Onsager's bound for Ho³⁷⁺

In atomic units and in the continuum, 30 electrons around a fixed charge 67 have H = Σ (pᵢ²/2 − 67/rᵢ) + Σ 1/rᵢⱼ, with 435 pairs. Bound the lowest energy E.

Final and intermediate bounds are rounded outwards (lower ones down, upper ones up), with their coefficients rounded in the safe direction. Gaps and percentages come from the printed numbers.

1. Bare shells. The repulsion is positive and can be dropped. The levels −4489/(2n²), with 2n² places each, fill as 2, 8, 18, 2, so E ≥ −(4489/2)·(2 + 8/4 + 18/9 + 2/16) = −219961/16 ≥ −13748.

2. Screened shells. Let v = δ/(e^(δr) − 1). Lowering the centrifugal 1/r² to v² + δv makes −67v solvable (Eckart), with levels −(67/n − nδ/2)²/2 for all ℓ < n. Once n²δ ≥ 134 a level counts as 0, which is higher. Their filled sum is at least
S = −(67 − δ/2)² − 4(67/2 − δ)² − 9(67/3 − 3δ/2)² = −13467 + 938δ − 49δ²/2, if δ ≥ 67/8, which unbinds n = 4 and leaves 2 of the 30 at zero energy.
A cloud with potential Q(1/r − v) turns p²/2 − 67/r into Q/67 of the screened operator plus 1 − Q/67 of the bare one, and each is filled separately.

3. Onsager's inequality. The kernel (1 − e^(−μr))/r < 1/r is positive definite, and completing its square about a potential u(r)/r with u(0) = 0 gives Σ 1/rᵢⱼ ≥ Σ u(rᵢ)/rᵢ − ½∫(u′² + u″²/μ²)dr − 15μ. For u = Q(1 − rv) the integral term is Q²(δ + δ³/(5μ²))(15 − π²)/36, and (15 − π²)/36 < 1/7. The best μ/δ is near (2Q²/525)^(1/3). Here and below, the rows show the best Q from a scan of integers, and a few others.
Q = 15, μ = 0.95δ: E ≥ (15/67)S − (52/67)·13748 − (225/7 + 225/(35·0.95²) + 30·0.95/2)δ ≥ −13686 + 156.4δ − 5.486δ², at least −12572 for δ = 14.
Q = 22, μ = 1.2δ: E ≥ (22/67)S − (45/67)·13748 − (484/7 + 484/(35·1.2²) + 30·1.2/2)δ ≥ −13656 + 211.2δ − 8.045δ², at least −12271 for δ = 13.
Q = 30, μ = 1.5δ: E ≥ (30/67)S − (37/67)·13748 − (900/7 + 900/(35·1.5²) + 30·1.5/2)δ ≥ −13623 + 257.5δ − 10.98δ², at least −12115 for δ = 12.
Q = 33, μ = 1.6δ: E ≥ (33/67)S − (34/67)·13748 − (1089/7 + 1089/(35·1.6²) + 30·1.6/2)δ ≥ −13610 + 270.2δ − 12.07δ², at least −12099 for δ = 11.

4. A trial state. For this bound, take the filling 1s² 2p⁶ 2s² 3d¹⁰ 3s² 3p⁶ 4f², which needn't be the atom's own. Average over determinants and drop exchange. By Newton's theorem each pair repels by at most ⟨1/r⟩ of its later member, so each subshell sees a point charge Z* and can be hydrogenic. Within a nodeless one there is a further factor 1 − C(4n, 2n)/16ⁿ, at most 5/8 for 1s, 0.73 for 2p, 0.78 for 3d and 0.81 for 4f. Some combination of hydrogenic 2p and 3p is orthogonal to the 2p already chosen, and serves as 3p with energy at most −Z*²/18; likewise for 2s and 3s.
1s²: Z* = 67 − 5/16 = 66.6875, energy −2·66.6875²/2 ≤ −4447
2p⁶: Z* = 67 − 2 − 2.5·0.73 = 63.175, energy −6·63.175²/8 ≤ −2993
2s²: Z* = 67 − 8 − 0.5 = 58.5, energy −2·58.5²/8 ≤ −855
3d¹⁰: Z* = 67 − 10 − 4.5·0.78 = 53.49, energy −10·53.49²/18 ≤ −1589
3s²: Z* = 67 − 20 − 0.5 = 46.5, energy −2·46.5²/18 ≤ −240
3p⁶: Z* = 67 − 22 − 2.5 = 42.5, energy −6·42.5²/18 ≤ −602
4f²: Z* = 67 − 28 − 0.5·0.81 = 38.595, energy −2·38.595²/32 ≤ −93
The sum gives E ≤ −10819.

Result: −12099 ≤ E ≤ −10819. Relative to the trial state's total binding, 10819, the gaps are 27.1% (no repulsion) and 11.8% (Onsager). Screening with Q = 33 closes 56.3% of the first gap.

Uncertified slack: at Q = 33 and δ = 11 the true one-particle levels are 1s² −2070.4, 2s² −409.1, 2p⁶ −404.3, 3s² −131.0, 3p⁶ −127.2, 3d¹⁰ −119.2, 4s² −57.5. They sum to about −9717, against (33/67)S − (34/67)·13748 ≈ −9988, so step 2 loses 271. A numerical mean field with exchange gives −11254, which is 435 below the trial bound. That leaves 574 of the gap 1280 to Onsager's step and that estimate's own error.

Rescaling step 1 shows that a state with kinetic energy T has a nuclear attraction of at most 2√(13748T). In the state of energy E, T = −E ≥ 10819 by the virial theorem, and the repulsion is the attraction less 2T. That falls with T here, so ⟨Σ 1/rᵢⱼ⟩ ≤ 2√(13748·10819) − 2·10819 ≤ 2760.

Second case. Onsager's bound for Tm³⁹⁺. 30 electrons around a fixed charge 69 have H = Σ (pᵢ²/2 − 69/rᵢ) + Σ 1/rᵢⱼ, with 435 pairs.

1. Bare shells. The levels −4761/(2n²), with 2n² places each, fill as 2, 8, 18, 2, so E ≥ −(4761/2)·(2 + 8/4 + 18/9 + 2/16) = −233289/16 ≥ −14581.

2. Screened shells. Their filled sum is at least
S = −(69 − δ/2)² − 4(69/2 − δ)² − 9(23 − 3δ/2)² = −14283 + 966δ − 49δ²/2, if δ ≥ 69/8, which unbinds n = 4 and leaves 2 of the 30 at zero energy.

3. Onsager's inequality. The kernel (1 − e^(−μr))/r < 1/r is positive definite, and completing its square about a potential u(r)/r with u(0) = 0 gives Σ 1/rᵢⱼ ≥ Σ u(rᵢ)/rᵢ − ½∫(u′² + u″²/μ²)dr − 15μ. The best μ/δ is near (2Q²/525)^(1/3).
Q = 15, μ = 0.95δ: E ≥ (5/23)S − (18/23)·14581 − (225/7 + 225/(35·0.95²) + 30·0.95/2)δ ≥ −14517 + 156.4δ − 5.327δ², at least −13370 for δ = 15.
Q = 22, μ = 1.2δ: E ≥ (22/69)S − (47/69)·14581 − (484/7 + 484/(35·1.2²) + 30·1.2/2)δ ≥ −14486 + 211.2δ − 7.812δ², at least −13061 for δ = 14.
Q = 30, μ = 1.5δ: E ≥ (10/23)S − (13/23)·14581 − (900/7 + 900/(35·1.5²) + 30·1.5/2)δ ≥ −14452 + 257.5δ − 10.66δ², at least −12898 for δ = 12.
Q = 35, μ = 1.7δ: E ≥ (35/69)S − (34/69)·14581 − (1225/7 + 1225/(35·1.7²) + 30·1.7/2)δ ≥ −14430 + 277.3δ − 12.43δ², at least −12884 for δ = 11.

4. A trial state.
1s²: Z* = 69 − 5/16 = 68.6875, energy −2·68.6875²/2 ≤ −4717
2p⁶: Z* = 69 − 2 − 2.5·0.73 = 65.175, energy −6·65.175²/8 ≤ −3185
2s²: Z* = 69 − 8 − 0.5 = 60.5, energy −2·60.5²/8 ≤ −915
3d¹⁰: Z* = 69 − 10 − 4.5·0.78 = 55.49, energy −10·55.49²/18 ≤ −1710
3s²: Z* = 69 − 20 − 0.5 = 48.5, energy −2·48.5²/18 ≤ −261
3p⁶: Z* = 69 − 22 − 2.5 = 44.5, energy −6·44.5²/18 ≤ −660
4f²: Z* = 69 − 28 − 0.5·0.81 = 40.595, energy −2·40.595²/32 ≤ −102
The sum gives E ≤ −11550.

Result: −12884 ≤ E ≤ −11550. Relative to the trial state's total binding, 11550, the gaps are 26.2% (no repulsion) and 11.5% (Onsager). Screening with Q = 35 closes 56.0% of the first gap.

Uncertified slack: at Q = 35 and δ = 11 the true one-particle levels are 1s² −2195.7, 2s² −433.0, 2p⁶ −428.1, 3s² −137.3, 3p⁶ −133.3, 3d¹⁰ −125.0, 4s² −59.2. They sum to about −10269, against (35/69)S − (34/69)·14581 ≈ −10544, so step 2 loses 275. A numerical mean field with exchange gives −12005, which is 455 below the trial bound. That leaves 604 of the gap 1334 to Onsager's step and that estimate's own error.

Third case. Onsager's bound for Am⁶⁵⁺. 30 electrons around a fixed charge 95 have H = Σ (pᵢ²/2 − 95/rᵢ) + Σ 1/rᵢⱼ, with 435 pairs.

1. Bare shells. The levels −9025/(2n²), with 2n² places each, fill as 2, 8, 18, 2, so E ≥ −(9025/2)·(2 + 8/4 + 18/9 + 2/16) = −442225/16 ≥ −27640.

2. Screened shells. Their filled sum is at least
S = −(95 − δ/2)² − 4(95/2 − δ)² − 9(95/3 − 3δ/2)² = −27075 + 1330δ − 49δ²/2, if δ ≥ 95/8, which unbinds n = 4 and leaves 2 of the 30 at zero energy.

3. Onsager's inequality. The kernel (1 − e^(−μr))/r < 1/r is positive definite, and completing its square about a potential u(r)/r with u(0) = 0 gives Σ 1/rᵢⱼ ≥ Σ u(rᵢ)/rᵢ − ½∫(u′² + u″²/μ²)dr − 15μ. The best μ/δ is near (2Q²/525)^(1/3).
Q = 15, μ = 0.95δ: E ≥ (3/19)S − (16/19)·27640 − (225/7 + 225/(35·0.95²) + 30·0.95/2)δ ≥ −27551 + 156.4δ − 3.869δ², at least −25971 for δ = 20.
Q = 22, μ = 1.2δ: E ≥ (22/95)S − (73/95)·27640 − (484/7 + 484/(35·1.2²) + 30·1.2/2)δ ≥ −27510 + 211.2δ − 5.674δ², at least −25546 for δ = 19.
Q = 30, μ = 1.5δ: E ≥ (6/19)S − (13/19)·27640 − (900/7 + 900/(35·1.5²) + 30·1.5/2)δ ≥ −27462 + 257.5δ − 7.737δ², at least −25321 for δ = 17.
Q = 33, μ = 1.6δ: E ≥ (33/95)S − (62/95)·27640 − (1089/7 + 1089/(35·1.6²) + 30·1.6/2)δ ≥ −27444 + 270.2δ − 8.511δ², at least −25300 for δ = 16.

4. A trial state.
1s²: Z* = 95 − 5/16 = 94.6875, energy −2·94.6875²/2 ≤ −8965
2p⁶: Z* = 95 − 2 − 2.5·0.73 = 91.175, energy −6·91.175²/8 ≤ −6234
2s²: Z* = 95 − 8 − 0.5 = 86.5, energy −2·86.5²/8 ≤ −1870
3d¹⁰: Z* = 95 − 10 − 4.5·0.78 = 81.49, energy −10·81.49²/18 ≤ −3689
3s²: Z* = 95 − 20 − 0.5 = 74.5, energy −2·74.5²/18 ≤ −616
3p⁶: Z* = 95 − 22 − 2.5 = 70.5, energy −6·70.5²/18 ≤ −1656
4f²: Z* = 95 − 28 − 0.5·0.81 = 66.595, energy −2·66.595²/32 ≤ −277
The sum gives E ≤ −23307.

Result: −25300 ≤ E ≤ −23307. Relative to the trial state's total binding, 23307, the gaps are 18.6% (no repulsion) and 8.6% (Onsager). Screening with Q = 33 closes 54.0% of the first gap.

Uncertified slack: at Q = 33 and δ = 16 the true one-particle levels are 1s² −4259.6, 2s² −907.8, 2p⁶ −900.8, 3s² −330.0, 3p⁶ −324.4, 3d¹⁰ −312.6, 4s² −160.7. They sum to about −21793, against (33/95)S − (62/95)·27640 ≈ −22230, so step 2 loses 437. A numerical mean field with exchange gives −24004, which is 697 below the trial bound. That leaves 859 of the gap 1993 to Onsager's step and that estimate's own error.